Keeping one direction of a positive remainder for an inverse-square-plus-linear potential in three dimensions

(a) A particle in three dimensions has H = −∇² + V with V = r/4 + 6/r² (ħ²/2m = 1). E₀ is its lowest energy. Compare V with a solvable potential, then improve that bound by the Cauchy–Schwarz inequality.
(b) A particle in three dimensions has H = −∇² + V with V = r/4 + 10/r² (ħ²/2m = 1). E₀ is its lowest energy with angular momentum ℓ = 1. The rest is as in (a).
(c) A particle in three dimensions has H = −∇² + V with V = r/4 + 14/r² (ħ²/2m = 1). E₀ is its lowest energy with angular momentum ℓ = 2. The rest is as in (a).

Bounds are rounded outwards (lower ones down, upper ones up). Percentages come from the rounded numbers as printed.

(a) The ground state has no node, so work among radial states. Here ∇²ψ = ψ″ + 2ψ′/r, with weight r².

With the Kratzer potential V₀ = 6/r² − 4/r, H₀ has levels eₙ = −4/(n + 3)². It has φ = r² e^(−2r/3) at energy e₀ = −4/9 and a gap Δ = 7/36 above it. The remainder P = V − V₀ − 2 is nonnegative,
  r(V − V₀ − 2) = r²/4 − 2r + 4 = (1/4)(r − 4)² ≥ 0
and dropping it gives E₀ ≥ −4/9 + 2 = 14/9.

Keep instead P ≥ |Pφ⟩⟨Pφ|/⟨P⟩ and H₀ ≥ e₀ + Δ(1 − |φ⟩⟨φ|). Their sum exceeds e₀ by at least the lower eigenvalue δ of a 2 × 2 matrix on the span of φ and Pφ, with trace Δ + ⟨P²⟩/⟨P⟩ and determinant Δ⟨P⟩. Averaging over the normalized φ², ⟨rⁿ⁺¹⟩/⟨rⁿ⟩ = 3(n + 7)/4, so ⟨1/r²⟩ = 8/135, ⟨1/r⟩ = 2/9, ⟨r⟩ = 21/4 and ⟨r²⟩ = 63/2. Then
  ⟨P⟩ = ⟨r/4 − 2 + 4/r⟩ = 21/16 − 2 + 8/9 = 29/144
  ⟨P²⟩ = ⟨r²/16 − r + 6 − 16/r + 16/r²⟩ = 63/32 − 21/4 + 6 − 32/9 + 128/135 = 481/4320
  trace = 7/36 + (481/4320)/(29/144) = 3901/5220 and determinant = 203/5184
so E₀ ≥ 14/9 + δ = 14/9 + 3901/10440 − √((3901/10440)² − 203/5184) > 1.6122. From above, φ itself gives E₀ ≤ 14/9 + 29/144 = 253/144 < 1.7570.

The state ψ = r² e^(−a²r²/2) has ⟨rⁿ⁺²⟩/⟨rⁿ⟩ = (n + 7)/(2a²) and ⟨r⟩ = 16/(5√π·a), and kinetic energy 11a²/10. So ⟨H⟩ = 11a²/10 + 4/(5√π·a) + 12a²/5, which has a minimum near a = 0.401, and a = 2/5 gives E₀ ≤ 22/125 + 2/√π + 48/125 = 14/25 + 2/√π < 1.6884.

So 1.6122 ≤ E₀ ≤ 1.6884, a gap of 24% of the zero-point energy (0.323). Numerically (uncertified) E₀ ≈ 1.68589. On the same scale the lower bounds 1.5555 and 1.6122 miss it by 40% and 23%, and the upper bounds 1.7570 and 1.6884 by 22% and 0.78%. The projection recovers 43% of what dropping P lost. Temple's inequality can't use this φ and this gap, because ⟨P⟩ ≥ Δ.

(b) Writing ψ = rYf(r), with Y a spherical harmonic, makes f a radial function in 5 dimensions, with ∇²f = f″ + 4f′/r and weight r⁴.

With the Kratzer potential V₀ = 10/r² − 6/r, H₀ has levels eₙ = −9/(n + 4)². It has φ = r² e^(−3r/4) at energy e₀ = −9/16 and a gap Δ = 81/400 above it. The remainder P = V − V₀ − 12/5 is nonnegative,
  r(V − V₀ − 12/5) = r²/4 − 12r/5 + 6 = (1/4)(r − 24/5)² + 6/25 ≥ 0
and dropping it gives E₀ ≥ −9/16 + 12/5 = 147/80.

Averaging over the normalized φ², ⟨rⁿ⁺¹⟩/⟨rⁿ⟩ = 2(n + 9)/3, so ⟨1/r²⟩ = 9/224, ⟨1/r⟩ = 3/16, ⟨r⟩ = 6 and ⟨r²⟩ = 40. Then
  ⟨P⟩ = ⟨r/4 − 12/5 + 6/r⟩ = 3/2 − 12/5 + 9/8 = 9/40
  ⟨P²⟩ = ⟨r²/16 − 6r/5 + 219/25 − 144/(5r) + 36/r²⟩ = 5/2 − 36/5 + 219/25 − 27/5 + 81/56 = 149/1400
  trace = 81/400 + (149/1400)/(9/40) = 17023/25200 and determinant = 729/16000
so E₀ ≥ 147/80 + δ = 147/80 + 17023/50400 − √((17023/50400)² − 729/16000) > 1.913. From above, φ itself gives E₀ ≤ 147/80 + 9/40 = 33/16 < 2.063.

The state f = r² e^(−a²r²/2) has ⟨rⁿ⁺²⟩/⟨rⁿ⟩ = (n + 9)/(2a²) and ⟨r⟩ = 128/(35√π·a), and kinetic energy 23a²/14. So ⟨H⟩ = 23a²/14 + 32/(35√π·a) + 20a²/7, which has a minimum near a = 0.386, and a = 2/5 gives E₀ ≤ 46/175 + 16/(7√π) + 16/35 = 18/25 + 16/(7√π) < 2.010.

So 1.913 ≤ E₀ ≤ 2.010, a gap of 25% of the height above the bottom of the well (0.389). Numerically (uncertified) E₀ ≈ 2.0045. On the same scale the lower bounds 1.837 and 1.913 miss it by 43% and 24%, and the upper bounds 2.063 and 2.010 by 15% and 1.4%. The projection recovers 45% of what dropping P lost. Temple's inequality can't use this φ and this gap, because ⟨P⟩ ≥ Δ.

(c) Writing ψ = r²Yf(r), with Y a spherical harmonic, makes f a radial function in 7 dimensions, with ∇²f = f″ + 6f′/r and weight r⁶.

With the Kratzer potential V₀ = 14/r² − 10/r, H₀ has levels eₙ = −25/(n + 5)². It has φ = r² e^(−r) at energy e₀ = −1 and a gap Δ = 11/36 above it. The remainder P = V − V₀ − 25/8 is nonnegative,
  r(V − V₀ − 25/8) = r²/4 − 25r/8 + 10 = (1/4)(r − 25/4)² + 15/64 ≥ 0
and dropping it gives E₀ ≥ −1 + 25/8 = 17/8.

Averaging over the normalized φ², ⟨rⁿ⁺¹⟩/⟨rⁿ⟩ = (n + 11)/2, so ⟨1/r²⟩ = 2/45, ⟨1/r⟩ = 1/5, ⟨r⟩ = 11/2 and ⟨r²⟩ = 33. Then
  ⟨P⟩ = ⟨r/4 − 25/8 + 10/r⟩ = 11/8 − 25/8 + 2 = 1/4
  ⟨P²⟩ = ⟨r²/16 − 25r/16 + 945/64 − 125/(2r) + 100/r²⟩ = 33/16 − 275/32 + 945/64 − 25/2 + 40/9 = 103/576
  trace = 11/36 + (103/576)/(1/4) = 49/48 and determinant = 11/144
so E₀ ≥ 17/8 + δ = 17/8 + 49/96 − √((49/96)² − 11/144) > 2.206. From above, φ itself gives E₀ ≤ 17/8 + 1/4 = 19/8 = 2.375.

The state f = r² e^(−a²r²/2) has ⟨rⁿ⁺²⟩/⟨rⁿ⟩ = (n + 11)/(2a²) and ⟨r⟩ = 256/(63√π·a), and kinetic energy 43a²/18. So ⟨H⟩ = 43a²/18 + 64/(63√π·a) + 28a²/9, which has a minimum near a = 0.373, and a = 2/5 gives E₀ ≤ 86/225 + 160/(63√π) + 112/225 < 2.313.

So 2.206 ≤ E₀ ≤ 2.313, a gap of 22% of the height above the bottom of the well (0.492). Numerically (uncertified) E₀ ≈ 2.2995. On the same scale the lower bounds 2.125 and 2.206 miss it by 35% and 19%, and the upper bounds 2.375 and 2.313 by 15% and 2.7%. The projection recovers 46% of what dropping P lost.